Lowest level of an undecomino with free and hard walls

· A · · ·
· B · · ·
C D E F G
H I J K ·

In the union of these 11 unit squares, a particle has the energy ∫|∇ψ|² + ∮αψ², so that ∂ψ/∂n + αψ = 0 on the boundary. Here α = ∞ (hard, ψ = 0) along the right of K; and α = 0 (free, or Neumann) on every other wall. Bound the lowest eigenvalue λ, in the continuum. Where is the coarse lower bound's slack?

Bounds are rounded outwards (lower ones down, upper ones up). Gaps come from the printed bounds.

Along a straight run of squares, the energy per unit probability is at least the lowest level of an interval with the same length and end coefficients.

direction | runs | length | α at the ends | level ≥
along x | A, B | 1 | 0, 0 | 0
along x | CDEFG | 5 | 0, 0 | 0
along x | HIJK | 4 | 0, ∞ | 0.1542
along y | ABDI | 4 | 0, 0 | 0
along y | CH, EJ, FK | 2 | 0, 0 | 0
along y | G | 1 | 0, 0 | 0

No square's two runs are cheaper than A's, so slicing gives only λ ≥ 0.

From above, try a piecewise bilinear ψ with these corner values:

 · 20 20  ·  ·  ·
 · 19 19  ·  ·  ·
17 17 15  8  4  2
17 16 13  8  0  2
17 16 13  7  0  ·

Summed over A to K, ∫|∇ψ|² = (6 + 64 + 4 + 52 + 226 + 256 + 40 + 6 + 54 + 184 + 340)/6 = 616/3 and ∫ψ² = (13692 + 11056 + 10102 + 8398 + 4468 + 1024 + 160 + 9804 + 7596 + 3874 + 676)/36 = 35425/18. So λ ≤ 3696/35425 ≤ 0.1044.

Hersch's method gives each shared edge its own number p, and adds p∫ψ² over that edge to the energy on one side and −p∫ψ² on the other, which changes nothing in total. Each square then separates into intervals with these Robin coefficients at their ends (α at walls), and λ is at least the lowest square's level. The table gives each interval's two coefficients and its ground state, with rounded constants and coordinates measured within the square, and adds up the exact levels, each rounded down.

square | x ends: ground state | y ends: ground state | level ≥
A | (0, 0): 1 | (0.08, 0): cos(0.279(1−y)) | 0.0779
B | (0, 0): 1 | (0.17, −0.08): cos(0.272y − 0.56) | 0.0741
C | (0, 0.05): cos(0.222x) | (0.03, 0): cos(0.172(1−y)) | 0.0491 + 0.0297 = 0.0788
D | (−0.05, 0.3): cos(0.465x + 0.11) | (0.04, −0.17): cosh(0.378y + 0.11) | 0.2166 − 0.1430 = 0.0736
E | (−0.3, 0.39): sinh(0.162(1−x) + 0.44) | (0.1, 0): cos(0.311(1−y)) | −0.0263 + 0.0967 = 0.0704
F | (−0.39, −0.08): cosh(0.719(1−x) − 0.11) | (0.74, 0): cos(0.767(1−y)) | −0.5172 + 0.5887 = 0.0715
G | (0.08, 0): cos(0.279(1−x)) | (0, 0): 1 | 0.0779
H | (0, 0.11): cos(0.326x) | (0, −0.03): cosh(0.174y) | 0.1060 − 0.0304 = 0.0756
I | (−0.11, 0.26): cos(0.340x + 0.31) | (0, −0.04): cosh(0.201y) | 0.1155 − 0.0406 = 0.0749
J | (−0.26, 0.62): cos(0.421x + 0.55) | (0, −0.1): cosh(0.322y) | 0.1772 − 0.1035 = 0.0737
K | (−0.62, ∞): sin(1.03(1−x)) | (0, −0.74): cosh(0.982y) | 1.0571 − 0.9638 = 0.0933

Hence λ ≥ 0.0704, set by E. Subdividing tightens this. Each row below uses the optimal p on its grid for the lower bound, and Rayleigh–Ritz with piecewise biquadratic functions for the upper one. Graded parts grow as 1:3:5:… from both ends.

parts per side | numbers p | functions | lower | upper | gap/upper | time
1 | 13 | 60 | 0.0757 | 0.0962 | 21% | 8 ms
2 equal | 70 | 208 | 0.0819 | 0.0944 | 13% | 20 ms
4 graded | 316 | 768 | 0.0871 | 0.0925 | 5.8% | 40 ms
8 graded | 1336 | 2944 | 0.0894 | 0.0917 | 2.5% | 0.2 s
16 graded | 5488 | 11520 | 0.09044 | 0.09131 | 0.95% | 0.7 s

With undivided squares, the best p makes all 11 levels equal, and their Lagrange multipliers act as probabilities. On the best trial state the 11 inequalities have a total slack of 0.09131 − 0.0757 ≈ 0.016. The shares, uncertified, are:

square | multiplier | trial probability | slack
A | 17.1% | 19.0% | 0.1%
B | 14.7% | 15.7% | 4.0%
C | 13.1% | 13.9% | 0.6%
H | 12.6% | 13.3% | 0.1%
D | 11.3% | 11.7% | 1.9%
I | 10.1% | 10.4% | 0.9%
E | 6.7% | 6.3% | 7.5%
J | 5.9% | 5.4% | 3.2%
F | 3.6% | 2.1% | 47.8%
G | 3.5% | 1.1% | 19.0%
K | 1.4% | 1.1% | 14.9%